22 free fermions in a floor plan of eleven rectangles

· A B C
D E F ·
G H I ·
J K · ·

The lettered columns are 1, 3, 3 and 2 wide, and the rows, from the top, 1, 2, 1 and 3 high. Spinless fermions fill the lowest 22 levels λₙ of the continuum −∇² in their union, which has hard walls. Bound each level and the total energy. How sharp is Yang's inequality?

Bounds are rounded outwards (lower ones down, upper ones up). Gaps and percentages come from the printed bounds.

With area 41, the Li–Yau bound on the sum is 2π×22²/41 ≥ 74.17. Cutting the region into rectangles, and freeing each side that isn't entirely wall, lowers every level. A rectangle's levels are π² times the sum of (half-waves/length)² along x and y:

piece | size | hard on | levels/π²
AB | 6×1 | left, top | (1/12)² + (1/2)² = 37/144; (1/4)² + (1/2)² = 5/16; (5/12)² + (1/2)² = 61/144; (7/12)² + (1/2)² = 85/144; too high: (3/4)² + (1/2)² = 13/16
C | 2×1 | right, bottom, top | too high: (1/4)² + 1 = 17/16
DEGHJK | 4×6 | left, bottom | (1/8)² + (1/12)² = 13/576; (1/8)² + (1/4)² = 5/64; (3/8)² + (1/12)² = 85/576; (1/8)² + (5/12)² = 109/576; (3/8)² + (1/4)² = 13/64; (3/8)² + (5/12)² = 181/576; (1/8)² + (7/12)² = 205/576; (5/8)² + (1/12)² = 229/576; (5/8)² + (1/4)² = 29/64; (3/8)² + (7/12)² = 277/576; (5/8)² + (5/12)² = 325/576; (1/8)² + (3/4)² = 37/64; (3/8)² + (3/4)² = 45/64; too high: (5/8)² + (7/12)² = 421/576
FI | 3×3 | right, bottom | (1/6)² + (1/6)² = 1/18; (1/6)² + (1/2)² = 5/18; (1/2)² + (1/6)² = 5/18; (1/2)² + (1/2)² = 1/2; (1/6)² + (5/6)² = 13/18; (5/6)² + (1/6)² = 13/18; too high: (1/2)² + (5/6)² = 17/18

Hard partitions raise every level:

piece | size | levels/π²
A | 3×1 | too high: (1/3)² + 1 = 10/9
BFI | 3×4 | (1/3)² + (1/4)² = 25/144; (1/3)² + (1/2)² = 13/36; (2/3)² + (1/4)² = 73/144; (1/3)² + (3/4)² = 97/144; (2/3)² + (1/2)² = 25/36; (2/3)² + (3/4)² = 145/144; 1 + (1/4)² = 17/16; too high: (1/3)² + 1 = 10/9
C | 2×1 | too high: (1/2)² + 1 = 5/4
DEGHJK | 4×6 | (1/4)² + (1/6)² = 13/144; (1/4)² + (1/3)² = 25/144; (1/2)² + (1/6)² = 5/18; (1/4)² + (1/2)² = 5/16; (1/2)² + (1/3)² = 13/36; (1/2)² + (1/2)² = 1/2; (1/4)² + (2/3)² = 73/144; (3/4)² + (1/6)² = 85/144; (3/4)² + (1/3)² = 97/144; (1/2)² + (2/3)² = 25/36; (1/4)² + (5/6)² = 109/144; (3/4)² + (1/2)² = 13/16; (1/2)² + (5/6)² = 17/18; (3/4)² + (2/3)² = 145/144; 1 + (1/6)² = 37/36; (1/4)² + 1 = 17/16; too high: 1 + (1/3)² = 10/9

Crouzeix–Raviart levels μₙ on triangles of diameter at most h give 1/λₙ ≤ 1/μₙ + (0.1893h)² (Liu). This proves λ₂₉ ≥ 10.8, which lets the Lehmann–Goerisch method turn 28 piecewise polynomial Ritz functions into lower bounds. Level by level, there are four lower bounds and two upper ones:

n | ≥ cut | ≥ enclosing 9×7 box | ≥ Liu | ≥ Lehmann | ≤ Ritz | ≤ partitioned
1 | 0.222 | 0.323 | 0.642 | 0.64553 | 0.64555 | 0.892
2 | 0.548 | 0.688 | 1.105 | 1.10818 | 1.10819 | 1.714
3 | 0.771 | 0.927 | 1.545 | 1.55295 | 1.55297 | 1.714
4 | 1.456 | 1.293 | 2.286 | 2.29708 | 2.29709 | 2.742
5 | 1.867 | 1.298 | 2.337 | 2.35877 | 2.35879 | 3.085
6 | 2.004 | 1.902 | 2.980 | 3.00193 | 3.00195 | 3.565
7 | 2.535 | 1.934 | 3.091 | 3.11228 | 3.11229 | 3.565
8 | 2.741 | 2.150 | 3.760 | 3.78803 | 3.78804 | 4.935
9 | 2.741 | 2.300 | 3.792 | 3.82447 | 3.82448 | 5.004
10 | 3.084 | 2.755 | 4.479 | 4.53739 | 4.53743 | 5.004
11 | 3.101 | 2.909 | 4.920 | 4.97466 | 4.97468 | 5.826
12 | 3.512 | 3.247 | 5.286 | 5.35517 | 5.35523 | 6.649
13 | 3.923 | 3.344 | 5.556 | 5.61490 | 5.61496 | 6.649
14 | 4.180 | 3.710 | 6.057 | 6.13404 | 6.13411 | 6.854
15 | 4.472 | 3.762 | 6.145 | 6.22559 | 6.22564 | 6.854
16 | 4.746 | 3.851 | 6.451 | 6.54729 | 6.54740 | 7.471
17 | 4.934 | 4.319 | 7.101 | 7.21845 | 7.21866 | 8.020
18 | 5.568 | 4.587 | 7.176 | 7.28699 | 7.28716 | 9.322
19 | 5.705 | 4.858 | 7.765 | 7.87893 | 7.87943 | 9.939
20 | 5.825 | 5.157 | 7.934 | 8.06901 | 8.06942 | 9.939
21 | 6.939 | 5.172 | 8.281 | 8.43245 | 8.43303 | 10.144
22 | 7.128 | 5.192 | 8.759 | 8.94249 | 8.94374 | 10.487

Below, bracketing sums the cut and partitioned columns, and the finer Liu row and the last row sum theirs. The other rows are separate runs. Rows with a polynomial degree use Lehmann–Goerisch and Ritz, on meshes that are plain or graded towards the re-entrant corners. Liu's totals are compared with the last upper bound.

method | size | total ≥ | total ≤ | gap/upper | time
bracketing | 4 and 4 pieces | 78 | 131 | 40% | –
Liu, h = 0.79 | 538 edges | 90.39 | – | 17% | 90 ms
Liu, h = 0.20 | 8920 edges | 107.4 | – | 1.4% | 1.9 s
degree 2 | 163 functions | no bound, as Ritz value 28 is 12.42 | 115.4 | – | 10 ms
degree 3 | 385 functions | no bound, as Ritz value 28 is 10.81 | 109.6 | – | 30 ms
degree 3, graded | 691 functions | 97 | 110 | 12% | 90 ms
degree 5, graded | 2851 functions | 108.9065 | 108.9103 | 0.0035% | 0.3 s

In the plane, Yang's second inequality limits each level to three times the mean of those before it. For n = 2 to 22, the Ritz values make that at most 1.94, 2.64, 3.31, 4.21, 4.78, 5.49, 6.04, 6.70, 7.23, 7.87, 8.51, 9.14, 9.74, 10.4, 11.0, 11.5, 12.1, 12.6, 13.2, 13.8, 14.3. It comes closest at n = 4, where Lehmann's bound is 69% of the limit.